7 repelling beads joined by 11 springs

Classical beads a to g move in three dimensions. Each of the springs ab, af, bc, bd, bg, cd, cf, de, dg, ef, fg has the energy r²/2, and each of the 21 pairs of beads adds 1/r, r being their distance. Springs can cross. Enclose the lowest energy E₀.

Bounds are rounded outwards (lower ones down, upper ones up), the best c down, and energies in other dimensions up. Gaps come from the printed bounds.

For any w > 0, 1/r ≥ m(w) − wr²/2 with m = (3/2)w^(1/3), and equality at w = 1/r³. Giving each pair a weight w leaves Σ m(w) plus a quadratic form in the positions, with the matrix Ω = L − L(w), where L is the springs' graph Laplacian and L(w) that of the weights. So Ω ⪰ 0 proves E₀ ≥ Σ m(w).

Equal weights. The degrees are 2, 4, 3, 4, 2, 4, 3, and det(λ − L) = λ(λ − 3)(λ² − 7λ + 9)(λ³ − 12λ² + 44λ − 49). Its lowest nonzero root, 1.6972, must cover the eigenvalue 7w of L(w), so w = 0.2424 (rounded down) and E₀ ≥ 19.64.

Paths. There are 11, 10 pairs at graph distances D = 1, 2. Try w = c/D³. By Cauchy–Schwarz a pair's r² is at most D times the sum of r² along a shortest path, so it loads each spring there by c/D², shared equally among such paths. The loads, divided by c, are
ab af de ef: 1 + (7/3)/4 = 1.5833
bd cf fg: 1 + 2/4 = 1.5
bc bg cd dg: 1 + (7/6)/4 = 1.2917
Loads up to 1 keep Ω ⪰ 0, so c ≈ 0.6316. The unrounded c gives m ≈ 1.2870, 0.6435 and E₀ ≥ 20.59. Testing Ω directly allows c = 0.7191, for 21.50.

Free weights. E is convex in the Gram matrix of the beads, so its minimum in 6 dimensions is easy to find, and its unrounded distances give the best w, here rounded down.
pairs | D | r | w | m
ab de | 1 | 1.237 | 0.527 | 1.21161
af ef | 1 | 1.237 | 0.528 | 1.21237
bc bg cd dg | 1 | 1.071 | 0.814 | 1.40055
bd | 1 | 1.204 | 0.572 | 1.24515
cf fg | 1 | 1.240 | 0.524 | 1.20930
ac ag ce eg | 2 | 1.681 | 0.21 | 0.89159
ad be | 2 | 2.119 | 0.105 | 0.70765
ae | 2 | 2.459 | 0.0672 | 0.60984
bf df | 2 | 1.341 | 0.414 | 1.11796
cg | 2 | 1.676 | 0.212 | 0.89441
Ω has the diagonal 0.353, 0.754, 0.216, 0.754, 0.353, 1.068, 0.216, and exact elimination finds only the positive pivots 0.353, 0.120, 0.01, 0.009, 0.004, 0.004. So E₀ ≥ 22.835. Weights of 14 digits (<0.01 s) give 22.846077, and with the best of 150 descents in 3D,
22.846077 ≤ E₀ ≤ 22.846078.

Relative to the upper bound, the gap is 14% with equal weights, 9.9% with paths, 5.9% with the best c and under 0.0001% with free weights. The relaxed optimum spans 4 dimensions (numerically), with Σx² = 3.75, 1.70, 1.40, 0.000850 along its principal axes. The best energies found in 1D (28.6745) and in 2D (23.9171) obey the same bound.